O₂¹⁴⁺ at a bond length of 0.6, lowest ³Σu⁺ state: a two-sided bound from Temple's inequality, with a James–Coolidge function

Electrons 1 and 2 move around two fixed nuclei on the z axis: A, of charge 8, at z = −0.3, and B, of charge 8, at z = 0.3. Electron 1's distances from them are a₁ and b₁, electron 2's are a₂ and b₂, u is the distance between the electrons, and ∇ acts on the coordinates of both. E is the lowest level that is unchanged by rotations about the axis and by reflections in planes through it, is odd in z, and is antisymmetric in 1 and 2. In atomic units, without the constant Coulomb energy between A and B,
  H = −∇²/2 + V, with V = −8/a₁ − 8/a₂ − 8/b₁ − 8/b₂ + 1/u.
The task is to bound E from both sides, without a basis set. Proved bounds are rounded outwards at each step, starting from unrounded values, and the window comes from the printed bounds.

Use the prolate spheroidal coordinates λ₁ = (a₁ + b₁)/0.6 and μ₁ = (a₁ − b₁)/0.6, let p₁ = λ₁² − μ₁², and likewise for electron 2, so that V = 1/u − 160λ₁/(3p₁) − 160λ₂/(3p₂). The state is a function of λ₁, μ₁, λ₂, μ₂ and u that is antisymmetric in 1 and 2, and odd when μ₁ and μ₂ both change sign. With Δ = ∇²,
  |∇λ₁|² = 100(λ₁² − 1)/(9p₁), |∇μ₁|² = 100(1 − μ₁²)/(9p₁), |∇u|² = 2, Δλ₁ = 200λ₁/(9p₁), Δμ₁ = −200μ₁/(9p₁), Δu = 4/u,
  ∇λ₁·∇u = (λ₁(p₁ − λ₂² − μ₂² + 100u²/9) + 2λ₂μ₁μ₂)/(2up₁),
  ∇μ₁·∇u = −(μ₁(−p₁ − λ₂² − μ₂² + 100u²/9) + 2λ₁λ₂μ₂)/(2up₁),
and likewise with 1 and 2 exchanged. The other products of gradients are 0.

Let E₁ be the next level among states of this form. On these states (H − E)(H − E₁) ≥ 0, as no level lies between. For a trial state with mean ⟨H⟩ < E₁ and variance σ² = ⟨H²⟩ − ⟨H⟩², that gives
  ⟨H⟩ − σ²/(E₁ − ⟨H⟩) ≤ E ≤ ⟨H⟩ (Temple's inequality).
E₁ may be replaced by a proved lower bound that is still above ⟨H⟩, but not by a variational estimate, which is too high. So first bound E₁ from below.

Leaving out the repulsion can only lower each level, and leaves sums of two orbital energies. The two orbitals have opposite angular momenta about the axis, and a larger angular momentum costs more. The lowest such state of this form is 1σg1σu, and every other is at least as high as 1σg2σu, 2σg1σu or 1πu1πg.

To bound the orbital energies from below, let T = (k² − ∇²)/2 for one electron, and let −U be its attraction to the nuclei. By the Birman–Schwinger principle, it has as many levels below −k²/2 as kT⁻¹U has eigenvalues above k. For one nucleus of charge Z, that operator's eigenvalues are Z/n, and its eigenfunctions are the Sturmians of shell n, which are hydrogen-like orbitals that all have the exponent k. Keep the shells n ≤ N on each nucleus, and raise its other eigenvalues to Z/(N + 1). The result is the constant 16/(N + 1) plus an operator of finite rank, whose eigenvalues come from the Sturmians' overlaps, such as (1 + kR) exp(−kR) for two 1s Sturmians a distance R apart. Solving for k, separately for each parity in x, y and z, gives these lower bounds:
  orbital | N = 1 | N = 2 | N = 3
  1σg | −72.37 | −57.68 | −51.82
  2σg | −32.01 | −26.26 | −23.37
  1σu | −71.77 | −56.29 | −49.61
  1πu | −32.01 | −23.80 | −21.58
  2σu | −32.01 | −22.00 | −18.11
  1πg | −32.01 | −20.40 | −16.46
Those for N = 3 were verified in interval arithmetic. They give −69.93 for 1σg2σu, −72.98 for 2σg1σu and −38.04 for 1πu1πg, which proves E₁ ≥ −72.98.

Now take ψ = P exp(−S), with P a polynomial and S = α(λ₁ + λ₂). Then
  Hψ = (WP + ∇S·∇P − ΔP/2) exp(−S), with W = V + ΔS/2 − |∇S|²/2.
If every term of P has a factor 1 + u/2 or u², the term P/u cancels from Hψ, which simplifies the integrals, though a triplet's exact cusp would need 1 + u/4. The variance is the mean square of Hψ/ψ − ⟨H⟩, the deviation of the local energy. The tables of regions show where that is large, but do not steer the search. Each round screens the unused terms in a fixed list of 48, with rough integrals and exponents. It shortlists the three that look best and, at random, up to three that look poorer, optimizes these more accurately, and keeps whichever gives the least σ². From round 4 on, it also keeps the runner-up, not counting near-ties, if that cuts σ² by a further 12% or so. For each state that is kept, P is optimized again after S is rounded. These rounds are only computed, and the last state is then treated rigorously.

Start with S = 2.8(λ₁ + λ₂) and P = (1 + u/2)(μ₁ − μ₂).
Then ⟨H⟩ ≈ −81.0 and σ² ≈ 530. Temple's correction is about 530/8.0 ≈ 66.

Round 1. Of five regions, which may overlap, these have the largest shares of the variance:
  region | probability | share of σ² | mean deviation there
  an electron within 0.05 of a nucleus | 5% | 49% | −50
  an electron over 0.3 from both nuclei | 37% | 23% | 3
  μ₁μ₂ < −0.4 | 31% | 57% | −18
With the parameters that minimize σ² for each shortlisted term:
  term | its coefficient | ⟨H⟩ | σ²
  u³(μ₁³ − μ₂³) | 11 | −87.3 | 146
  u²(μ₁³ − μ₂³) | 7.1 | −87.0 | 135
  (1 + u/2)(μ₁⁴μ₂ − μ₁μ₂⁴) | −1.6 | −86.0 | 280
  u²(μ₁²μ₂ − μ₁μ₂²) | −16 | −87.8 | 112
Keep u²(μ₁²μ₂ − μ₁μ₂²). Rounded, S = 3.2(λ₁ + λ₂) and P = (1 + u/2)(μ₁ − μ₂) − 16u²(μ₁²μ₂ − μ₁μ₂²).
Then ⟨H⟩ ≈ −87.8 and σ² ≈ 110. Temple's correction is about 110/15 ≈ 7.3.

Round 2. Of five regions, which may overlap, these have the largest shares of the variance:
  region | probability | share of σ² | mean deviation there
  an electron within 0.05 of a nucleus | 10% | 20% | −6
  an electron over 0.3 from both nuclei | 20% | 37% | −2
  μ₁μ₂ < −0.4 | 74% | 36% | 1
With the parameters that minimize σ² for each shortlisted term:
  term | its coefficient | ⟨H⟩ | σ²
  u²(λ₂²μ₁ − λ₁²μ₂) | 0.74 | −87.86 | 108
  u²(μ₁³ − μ₂³) | 5.0 | −88.55 | 52.6
  u²(λ₂μ₁³ − λ₁μ₂³) | 3.2 | −88.44 | 63.2
  u²(λ₁μ₁³ − λ₂μ₂³) | 4.4 | −88.48 | 56.8
  (1 + u/2)(λ₁³μ₁ − λ₂³μ₂) | 0.16 | −88.04 | 101
Keep u²(μ₁³ − μ₂³). Rounded, S = 3.2(λ₁ + λ₂) and P = (1 + u/2)(μ₁ − μ₂) − 9u²(μ₁²μ₂ − μ₁μ₂²) + 5u²(μ₁³ − μ₂³).
Then ⟨H⟩ ≈ −88.55 and σ² ≈ 53. Temple's correction is about 53/16 ≈ 3.3.

Round 3. Of five regions, which may overlap, these have the largest shares of the variance:
  region | probability | share of σ² | mean deviation there
  an electron within 0.05 of a nucleus | 9% | 21% | −2
  an electron over 0.3 from both nuclei | 24% | 34% | within ±0.5
  μ₁μ₂ < −0.4 | 67% | 45% | within ±0.5
With the parameters that minimize σ² for each shortlisted term:
  term | its coefficient | ⟨H⟩ | σ²
  (1 + u/2)(λ₁²λ₂μ₁ − λ₁λ₂²μ₂) | 0.33 | −88.61 | 44.0
  (1 + u/2)(μ₁⁴μ₂³ − μ₁³μ₂⁴) | −0.98 | −88.59 | 43.0
  (1 + u/2)(λ₂μ₁³μ₂² − λ₁μ₁²μ₂³) | 0.30 | −88.57 | 51.8
One more, within 2% of the best, is left out of the table.
Keep (1 + u/2)(μ₁⁴μ₂³ − μ₁³μ₂⁴). Rounded, S = 3.1(λ₁ + λ₂) and P = (1 + u/2)(μ₁ − μ₂ − (μ₁⁴μ₂³ − μ₁³μ₂⁴)) − 7u²(μ₁²μ₂ − μ₁μ₂²) + 4u²(μ₁³ − μ₂³).
Then ⟨H⟩ ≈ −88.59 and σ² ≈ 43. Temple's correction is about 43/16 ≈ 2.7.

Round 4. Of five regions, which may overlap, these have the largest shares of the variance:
  region | probability | share of σ² | mean deviation there
  an electron within 0.05 of a nucleus | 9% | 11% | −1
  an electron over 0.3 from both nuclei | 24% | 35% | 1
  μ₁μ₂ < −0.4 | 67% | 35% | within ±0.05
With the parameters that minimize σ² for each shortlisted term:
  term | its coefficient | ⟨H⟩ | σ²
  (1 + u/2)(μ₁²μ₂ − μ₁μ₂²) | −1.0 | −88.68 | 32.0
  (1 + u/2)(λ₁μ₁⁴μ₂ − λ₂μ₁μ₂⁴) | no gain (meaning under about 1%)
  (1 + u/2)(λ₂μ₁³ − λ₁μ₂³) | 0.15 | −88.60 | 41.5
  (1 + u/2)(λ₁λ₂μ₁²μ₂ − λ₁λ₂μ₁μ₂²) | −0.82 | −88.67 | 32.9
  (1 + u/2)(λ₁λ₂μ₁ − λ₁λ₂μ₂) | 0.41 | −88.62 | 40.1
One more, within 2% of the best, is left out of the table.
Keep (1 + u/2)(μ₁²μ₂ − μ₁μ₂²). Rounded, S = 3(λ₁ + λ₂) and P = (1 + u/2)(μ₁ − μ₂ − 1.4(μ₁⁴μ₂³ − μ₁³μ₂⁴) − (μ₁²μ₂ − μ₁μ₂²)) − 5u²(μ₁²μ₂ − μ₁μ₂²) + 5u²(μ₁³ − μ₂³).
Then ⟨H⟩ ≈ −88.67 and σ² ≈ 32. Temple's correction is about 32/16 ≈ 2.0.

Round 5. Of five regions, which may overlap, these have the largest shares of the variance:
  region | probability | share of σ² | mean deviation there
  an electron over 0.3 from both nuclei | 24% | 35% | 1
  μ₁μ₂ > 0.4 | under 0.5% | 17% | −39
  μ₁μ₂ < −0.4 | 69% | 31% | 0.2
With the parameters that minimize σ² for each shortlisted term:
  term | its coefficient | ⟨H⟩ | σ²
  (1 + u/2)(λ₁μ₁³ − λ₂μ₂³) | 0.85 | −88.85 | 17.4
  (1 + u/2)(λ₁λ₂μ₁³ − λ₁λ₂μ₂³) | 0.71 | −88.83 | 18.1
  (1 + u/2)(μ₁³ − μ₂³) | 1.1 | −88.86 | 15.2
  (1 + u/2)(λ₁³μ₁ − λ₂³μ₂) | 0.033 | −88.69 | 31.5
Keep (1 + u/2)(μ₁³ − μ₂³). Rounded, S = 2.8(λ₁ + λ₂) and P = (1 + u/2)(μ₁ − μ₂ − 2.7(μ₁⁴μ₂³ − μ₁³μ₂⁴) − 2(μ₁²μ₂ − μ₁μ₂²) + μ₁³ − μ₂³) − 3u²(μ₁²μ₂ − μ₁μ₂²) + 2u²(μ₁³ − μ₂³).
Then ⟨H⟩ ≈ −88.85 and σ² ≈ 16. Temple's correction is about 16/16 ≈ 1.0.

Round 6. With the parameters that minimize σ² for each shortlisted term:
  term | its coefficient | ⟨H⟩ | σ²
  u³(μ₁³ − μ₂³) | no gain
  (1 + u/2)(λ₁μ₁³μ₂² − λ₂μ₁²μ₂³) | 1.1 | −88.89 | 12.5
  u²(μ₁⁴μ₂ − μ₁μ₂⁴) | −4.3 | −88.88 | 10.6
  (1 + u/2)(λ₁²μ₁²μ₂ − λ₂²μ₁μ₂²) | 0.31 | −88.89 | 13.7
  u²(λ₁μ₁²μ₂ − λ₂μ₁μ₂²) | 2.0 | −88.88 | 14.5
The table's best two together give σ² ≈ 6.95.
Keep u²(μ₁⁴μ₂ − μ₁μ₂⁴) and (1 + u/2)(λ₁μ₁³μ₂² − λ₂μ₁²μ₂³). Rounded, S = 2.7(λ₁ + λ₂) and P = (1 + u/2)(μ₁ − μ₂ − 1.8(μ₁⁴μ₂³ − μ₁³μ₂⁴) − 3(μ₁²μ₂ − μ₁μ₂²) + 1.1(μ₁³ − μ₂³) + 1.3(λ₁μ₁³μ₂² − λ₂μ₁²μ₂³)) + 4u²(μ₁²μ₂ − μ₁μ₂²) + u²(μ₁³ − μ₂³) − 4.7u²(μ₁⁴μ₂ − μ₁μ₂⁴).
Then ⟨H⟩ ≈ −88.92 and σ² ≈ 7.2. Temple's correction is about 7.2/16 ≈ 0.45.

Round 7. Of five regions, which may overlap, these have the largest shares of the variance:
  region | probability | share of σ² | mean deviation there
  an electron within 0.05 of a nucleus | 10% | 29% | −0.4
  an electron over 0.3 from both nuclei | 24% | 40% | −0.1
  μ₁μ₂ < −0.4 | 69% | 45% | 0.2
With the parameters that minimize σ² for each shortlisted term:
  term | its coefficient | ⟨H⟩ | σ²
  (1 + u/2)(λ₁μ₁ − λ₂μ₂) | 0.76 | −88.94 | 4.97
  (1 + u/2)(μ₁⁴μ₂ − μ₁μ₂⁴) | −0.47 | −88.93 | 6.14
  (1 + u/2)(λ₁λ₂μ₁ − λ₁λ₂μ₂) | 0.54 | −88.94 | 4.78
One more, within 2% of the best, is left out of the table.
Keep (1 + u/2)(λ₁λ₂μ₁ − λ₁λ₂μ₂). Rounded, S = 2.8(λ₁ + λ₂) and P = (1 + u/2)(μ₁ − μ₂ − 2.3(μ₁⁴μ₂³ − μ₁³μ₂⁴) − 4.4(μ₁²μ₂ − μ₁μ₂²) + 1.8(μ₁³ − μ₂³) + 2(λ₁μ₁³μ₂² − λ₂μ₁²μ₂³) + 0.45(λ₁λ₂μ₁ − λ₁λ₂μ₂)) + 6u²(μ₁²μ₂ − μ₁μ₂²) + u²(μ₁³ − μ₂³) − 9u²(μ₁⁴μ₂ − μ₁μ₂⁴).
Then ⟨H⟩ ≈ −88.94 and σ² ≈ 5.0. Temple's correction is about 5.0/16 ≈ 0.31.

Round 8. With the parameters that minimize σ² for each shortlisted term:
  term | its coefficient | ⟨H⟩ | σ²
  (1 + u/2)(λ₁²μ₁²μ₂ − λ₂²μ₁μ₂²) | no gain
  u²(λ₂μ₁ − λ₁μ₂) | −1.7 | −88.95 | 3.91
  (1 + u/2)(λ₂³μ₁ − λ₁³μ₂) | −0.066 | −88.95 | 4.39
  u²(μ₁ − μ₂) | −3.2 | −88.95 | 3.79
  u³(μ₁ − μ₂) | −3.5 | −88.95 | 4.02
Keep u²(μ₁ − μ₂). Rounded, S = 2.86(λ₁ + λ₂) and P = (1 + u/2)(μ₁ − μ₂ − 2.7(μ₁⁴μ₂³ − μ₁³μ₂⁴) − 6.3(μ₁²μ₂ − μ₁μ₂²) + 2.4(μ₁³ − μ₂³) + 2.6(λ₁μ₁³μ₂² − λ₂μ₁²μ₂³) + 1.1(λ₁λ₂μ₁ − λ₁λ₂μ₂)) + 4u²(μ₁²μ₂ − μ₁μ₂²) + 4u²(μ₁³ − μ₂³) − 11u²(μ₁⁴μ₂ − μ₁μ₂⁴) − 3u²(μ₁ − μ₂).
Then ⟨H⟩ ≈ −88.95 and σ² ≈ 3.8. Temple's correction is about 3.8/16 ≈ 0.24.

Round 9. Of five regions, which may overlap, these have the largest shares of the variance:
  region | probability | share of σ² | mean deviation there
  an electron within 0.05 of a nucleus | 9% | 17% | 0.2
  an electron over 0.3 from both nuclei | 24% | 45% | 0.3
  μ₁μ₂ < −0.4 | 68% | 41% | 0.1
With the parameters that minimize σ² for each shortlisted term:
  term | its coefficient | ⟨H⟩ | σ²
  u²(μ₁³μ₂² − μ₁²μ₂³) | −3.8 | −88.95 | 3.58
  u³(λ₂μ₁ − λ₁μ₂) | −0.51 | −88.95 | 3.73
  u³(μ₁³ − μ₂³) | −6.7 | −88.95 | 3.16
Two more, within 2% of the best, are left out of the table.
Keep u³(μ₁³ − μ₂³). Rounded, S = 2.8(λ₁ + λ₂) and P = (1 + u/2)(μ₁ − μ₂ − 2.2(μ₁⁴μ₂³ − μ₁³μ₂⁴) − 4.8(μ₁²μ₂ − μ₁μ₂²) + 1.8(μ₁³ − μ₂³) + 2(λ₁μ₁³μ₂² − λ₂μ₁²μ₂³) + 0.74(λ₁λ₂μ₁ − λ₁λ₂μ₂)) + 3u²(μ₁²μ₂ − μ₁μ₂²) + 6.8u²(μ₁³ − μ₂³) − 10u²(μ₁⁴μ₂ − μ₁μ₂⁴) − 2.3u²(μ₁ − μ₂) − 6.5u³(μ₁³ − μ₂³).
Then ⟨H⟩ ≈ −88.96 and σ² ≈ 3.3. Temple's correction is about 3.3/16 ≈ 0.21.

Round 10. With the parameters that minimize σ² for each shortlisted term:
  term | its coefficient | ⟨H⟩ | σ²
  (1 + u/2)(λ₂³μ₁ − λ₁³μ₂) | −0.051 | −88.96 | 2.97
  (1 + u/2)(λ₂μ₁²μ₂ − λ₁μ₁μ₂²) | −1.1 | −88.96 | 2.76
  (1 + u/2)(λ₂μ₁ − λ₁μ₂) | −0.30 | −88.96 | 2.84
  (1 + u/2)(λ₁λ₂μ₁²μ₂ − λ₁λ₂μ₁μ₂²) | −1.0 | −88.96 | 2.64
One more, within 2% of the best, is left out of the table.
Keep (1 + u/2)(λ₁λ₂μ₁²μ₂ − λ₁λ₂μ₁μ₂²). Rounded, S = 2.9(λ₁ + λ₂) and P = (1 + u/2)(μ₁ − μ₂ − 2.4(μ₁⁴μ₂³ − μ₁³μ₂⁴) − 4.4(μ₁²μ₂ − μ₁μ₂²) + 2(μ₁³ − μ₂³) + 3(λ₁μ₁³μ₂² − λ₂μ₁²μ₂³) + 1.1(λ₁λ₂μ₁ − λ₁λ₂μ₂) − (λ₁λ₂μ₁²μ₂ − λ₁λ₂μ₁μ₂²)) + 6u²(μ₁²μ₂ − μ₁μ₂²) + 9u²(μ₁³ − μ₂³) − 13u²(μ₁⁴μ₂ − μ₁μ₂⁴) − 3u²(μ₁ − μ₂) − 8u³(μ₁³ − μ₂³).
Then ⟨H⟩ ≈ −88.96 and σ² ≈ 2.7. Temple's correction is about 2.7/16 ≈ 0.17.

Round 11. Of five regions, which may overlap, these have the largest shares of the variance:
  region | probability | share of σ² | mean deviation there
  an electron within 0.05 of a nucleus | 9% | 21% | 0.1
  an electron over 0.3 from both nuclei | 24% | 53% | within ±0.05
  μ₁μ₂ < −0.4 | 67% | 25% | within ±0.05
With the parameters that minimize σ² for each shortlisted term:
  term | its coefficient | ⟨H⟩ | σ²
  (1 + u/2)(μ₁⁴μ₂ − μ₁μ₂⁴) | −0.35 | −88.96 | 2.54
  (1 + u/2)(λ₁λ₂μ₁³ − λ₁λ₂μ₂³) | 0.22 | −88.96 | 2.58
  (1 + u/2)(λ₂²μ₁ − λ₁²μ₂) | −0.15 | −88.96 | 2.36
  (1 + u/2)(λ₁²μ₁ − λ₂²μ₂) | 0.24 | −88.97 | 2.03
  (1 + u/2)(λ₁μ₁ − λ₂μ₂) | 0.84 | −88.97 | 2.16
One more, within 2% of the best, is left out of the table.
Keep (1 + u/2)(λ₁²μ₁ − λ₂²μ₂). Rounded, S = 2.9(λ₁ + λ₂) and P = (1 + u/2)(μ₁ − μ₂ − 2.4(μ₁⁴μ₂³ − μ₁³μ₂⁴) − 4.2(μ₁²μ₂ − μ₁μ₂²) + 2(μ₁³ − μ₂³) + 2.5(λ₁μ₁³μ₂² − λ₂μ₁²μ₂³) + 0.8(λ₁λ₂μ₁ − λ₁λ₂μ₂) − 1.2(λ₁λ₂μ₁²μ₂ − λ₁λ₂μ₁μ₂²) + 0.2(λ₁²μ₁ − λ₂²μ₂)) + 5u²(μ₁²μ₂ − μ₁μ₂²) + 8u²(μ₁³ − μ₂³) − 13u²(μ₁⁴μ₂ − μ₁μ₂⁴) − 3.1u²(μ₁ − μ₂) − 7.5u³(μ₁³ − μ₂³).
Then ⟨H⟩ ≈ −88.97 and σ² ≈ 2.1. Temple's correction is about 2.1/16 ≈ 0.13.

Round 12. With the parameters that minimize σ² for each shortlisted term:
  term | its coefficient | ⟨H⟩ | σ²
  u³(μ₁²μ₂ − μ₁μ₂²) | no gain
  u³(μ₁ − μ₂) | 2.7 | −88.97 | 1.90
  (1 + u/2)(λ₁μ₁ − λ₂μ₂) | no gain
Two more, within 2% of the best, are left out of the table.
Keep u³(μ₁ − μ₂). Rounded, S = 2.9(λ₁ + λ₂) and P = (1 + u/2)(μ₁ − μ₂ − 2(μ₁⁴μ₂³ − μ₁³μ₂⁴) − 4(μ₁²μ₂ − μ₁μ₂²) + 1.8(μ₁³ − μ₂³) + 2.4(λ₁μ₁³μ₂² − λ₂μ₁²μ₂³) + 0.7(λ₁λ₂μ₁ − λ₁λ₂μ₂) − 1.1(λ₁λ₂μ₁²μ₂ − λ₁λ₂μ₁μ₂²) + 0.2(λ₁²μ₁ − λ₂²μ₂)) + 6u²(μ₁²μ₂ − μ₁μ₂²) + 9u²(μ₁³ − μ₂³) − 13u²(μ₁⁴μ₂ − μ₁μ₂⁴) − 4.5u²(μ₁ − μ₂) − 9.5u³(μ₁³ − μ₂³) + 3u³(μ₁ − μ₂).
Then ⟨H⟩ ≈ −88.97 and σ² ≈ 2.0. Temple's correction is about 2.0/16 ≈ 0.13.
One more round still finds a gain, but only 12 rounds were planned, so stop here.

For the last state kept, Neumann's expansion of 1/u reduces the integrals to one dimension, where they were enclosed in interval arithmetic. One term of (Hψ)² has a factor 1/u², which that expansion can't treat. It is the square of a vector's component along the line between the electrons, and where they are close it was bounded by the whole vector's square, which adds a little to the variance. The result is ⟨H⟩ ≈ −88.9695 and σ² ≤ 1.98. Temple's correction is at most 1.98/15.9 ≤ 0.125, which proves −89.095 ≤ E ≤ −88.969, a window of 0.13.